Delsarte–Yudin bounds for 48 pure states on ℂP³ with the frame potential (1 − r²)^(3/2)

N = 48 pure states of a system with 4 levels act as classical particles. Unit vectors x and y have the distance r = √(1 − |⟨x,y⟩|²). The energy E sums (1 − r²)^(3/2) over all 1128 pairs, and E₀ is its minimum. Particles may coincide.

Bounds, including those on the energy's second difference in N, are rounded outwards (lower ones down, upper ones up). Gaps and the slack on the trial come from the printed bounds.

With t = |⟨x,y⟩|², a pair has f(t) = t^(3/2). The zonal polynomials of ℂP³ are P₁ = (4t − 1)/3, P₂ = (15t² − 10t + 1)/6, P₃ = (56t³ − 63t² + 18t − 1)/10, P₄ = (210t⁴ − 336t³ + 168t² − 28t + 1)/15, P₅ = (792t⁵ − 1650t⁴ + 1200t³ − 360t² + 40t − 1)/21, … By the addition theorem, each structure factor S_k = 1 + (1/24) Σ_pairs P_k(t) is a sum of squares. For h = Σ c_k P_k,
E = 1152 c₀ − 24 h(1) + Σ_pairs (f − h) + 24 Σ_(k≥1) c_k S_k,
so E₀ ≥ 1152 c₀ − 24 h(1) if h ≤ f and c₁, c₂, … ≥ 0. Numerically f = 0.152 + 0.623 P₁ + 0.269 P₂ − 0.0639 P₃ + 0.0310 P₄ − 0.0189 P₅ + 0.0129 P₆ + … The negative P₃ term rules out h = f.

Linear programs find h, and interval arithmetic proves h ≤ f. The dual optimum (uncertified) gives a particle w partners at each contact point t, and its first negative S_k shows the least degree worth trying next.
degree | t (w) with w ≥ 0.01 | f(t) | lower bound | next S_k ≤ −0.002 (k ≤ 14) | seconds
1 | 0.234 (47) | 0.113 | 127.7 | S₂ = −3.1 | 0.06
2 | 0.2 (45), 1 (2) | 0.089, 1 | 144.598136 | – | 0.05

The best of 300 descents puts the particles on 16 sites, to within r = 0.02: 16 sites holding 3. Pairs of sites lie at t = 1/5 (×120). Its S_k start 0, 0, 5.4, 2.3, 2.6, 3.6. Its verified energy gives 144.598136 ≤ E₀ ≤ 144.598137. Random positions average 171.89, so the correlation energy (the amount that the upper bound saves) is 27.29. Relative to the correlation energy, the gap is 62% at degree 1 and under 0.0001% at 2.

A short certificate is exactly
h = 0.146349 + 0.61996 P₁ + 0.23369 P₂,
with h ≤ f proved on 11 subintervals. It has h(1) = 0.999999 against f(1) = 1, so E₀ ≥ 144.59407. Its slack on the trial is 0.00407. From unrounded values, the S_k supply under 0.1% of that. The table shares out the rest, assigning the trial's pairs to the nearest local minimum of f − h.
t | P₁, P₂ | f | h | pairs | share of slack
0.2 | −0.067, −0.067 | 0.089443 | 0.089439 | 1080 | 98.8%
1 | 1, 1 | 1.000000 | 0.999999 | 48 | 1.2%

The same h gives E₀ ≥ 0.0731745N² − 0.4999995N for every N.
N | lower | trial's sites × occupancy | upper
46 | 131.837 | 14×3 + 2×2 | 132.313
47 | 138.142 | 15×3 + 1×2 | 138.400
48 | 144.59407 | 16×3 | 144.598137
49 | 151.191 | 1×4 + 15×3 | 151.462
50 | 157.936 | 2×4 + 14×3 | 158.433
With the best bounds for 48, this puts E₀(49) − 2E₀(48) + E₀(47) between 0.13 and 0.67.

Must particles come close? If all pairs have r ≥ r₀, h ≤ f is only needed there, and degree 14 gives E ≥ 144.60016 for r₀ = 0.02. That exceeds the upper bound, so every ground state has a pair with r < 0.02.